The scattering parameter of the exponential potential in four dimensions, ℓ = 0, bounded by its Born series

In the continuum in four dimensions, H = −∇² + g v(r) (ħ = 1, mass ½), with v(r) = e^(−r). At zero energy and ℓ = 0 the radial function R approaches 1 − a/r². How tightly do N Born terms confine a at g = 100 and g = −2.2, and what changes with ℓ = 1?

Bounds are rounded outwards (lower ones down, upper ones up), as is the limit on the eigenvalues x, but coefficients in formulas go to the nearest. Percentages, except shares of μ, come from the printed numbers.

In the Born series a = m₀g − m₁g² + m₂g³ − …, each order inserts v and the zero-energy Green function 1/(2 max(r, s)²) once more. Piecewise Taylor polynomials enclose these nested integrals in 0.3 s:

m₀ = ∫ r³ v dr/2 = 3
m₁ ≈ 0.5625000, m₂ ≈ 0.1371619, m₃ ≈ 0.03538361, m₄ ≈ 0.009268791, m₅ ≈ 0.002439072, m₆ ≈ 0.0006427463

These are moments of a positive measure μ on the eigenvalues x of the Birman–Schwinger kernel K = √v (−∇²)⁻¹ √v, and a = ∫ g dμ/(1 + gx). Here Tr K = 1/2 = 0.5 and Tr K² ≈ 0.079442, which exceeds each x², so 0 < x < 1/3.5. For g > −3.5, Jensen's inequality for dμ shows that 3.00000g/(1 + 0.187500g) is below a for repulsion and above it for attraction. For x dμ it gives a ≤ 3.00000g − 0.562500g²/(1 + 0.243843g). For (1 − 3.5x)dμ, whose mean is (m₁ − 3.5m₂)/(m₀ − 3.5m₁) ≈ 0.0799353, it gives a ≥ 1.43184g/(1 + 0.0799353g) + 1.56816g/(1 + 2g/7). With m₀m₂ − m₁² ≈ 0.095080, m₀m₃ − m₁m₂ ≈ 0.028997 and m₁m₃ − m₂² ≈ 0.0010899, the two-point Gauss rule sharpens the first formula to (3.00000g + 0.352436g²)/(1 + 0.304979g + 0.0114629g²). Decimals are shown rounded, while these formulas, the Born sums and the bounds use unrounded ones. The tables use such rules for N moments, fixing nodes at the ends of the range as needed (Radau, Lobatto), and gaps are relative to a as found by direct integration.

At g = 100 the series diverges, its radius being below m₀/m₁ ≈ 5.333:
N | Born sum | lower | upper | gap
1 | 300.0 | 10.1 | 300 | 860%
2 | −5325 | 15.1 | 109.8 | 281%
3 | 131800 | 21.2 | 78.5 | 170%
4 | −3407000 | 26.1 | 63.4 | 111%
5 | 8.928×10⁷ | 27.1 | 42.3 | 45%
6 | −2.350×10⁹ | 31.6 | 41.2 | 28%
7 | 6.192×10¹⁰ | 31.8 | 35.2 | 10%
Direct integration (uncertified) gives 33.7, so the upper bound has 80% of the slack at N = 4.

At g = −2.2 the sector has no bound state, since 2.2 < 3.5:
N | Born sum | lower | upper | gap
1 | −6.600 | −17.8 | −6.6 | 88%
2 | −9.323 | −14.0 | −11.2 | 22%
3 | −10.78 | −13.12 | −12.47 | 5.1%
4 | −11.61 | −12.89 | −12.727 | 1.3%
5 | −12.09 | −12.770 | −12.7464 | 0.19%
6 | −12.37 | −12.7498 | −12.747834 | 0.015%
7 | −12.53 | −12.747959 | −12.7478824 | 0.00060%
Direct integration (uncertified) gives −12.7478844, so the four-term sum misses by 8.9% and the Gauss rule by 0.16%.

With ℓ = 1, R approaches r − a/r³:
m₀ = ∫ r⁵ v dr/4 = 30
m₁ ≈ 0.9375000, m₂ ≈ 0.05970640, m₃ ≈ 0.004653755
Now Tr K = 1/4 = 0.25 and Tr K² ≈ 0.011104, so 0 < x < 1/9.4. For g > −9.4, 25.4331g/(1 + 0.0177586g) + 4.56694g/(1 + 5g/47) ≤ a ≤ 30.0000g − 0.937500g²/(1 + 0.0636868g). At g = 100 that is 955 ≤ a ≤ 1728, around the integrated 1286, a gap of 60% instead of 170%. The Gauss rule (30.0000g + 1.81288g²)/(1 + 0.0916795g + 0.000874771g²) gives a ≥ 1117. Numerically, the largest x is 1/11.22 instead of 1/3.792, and its share of μ 20% instead of 64%.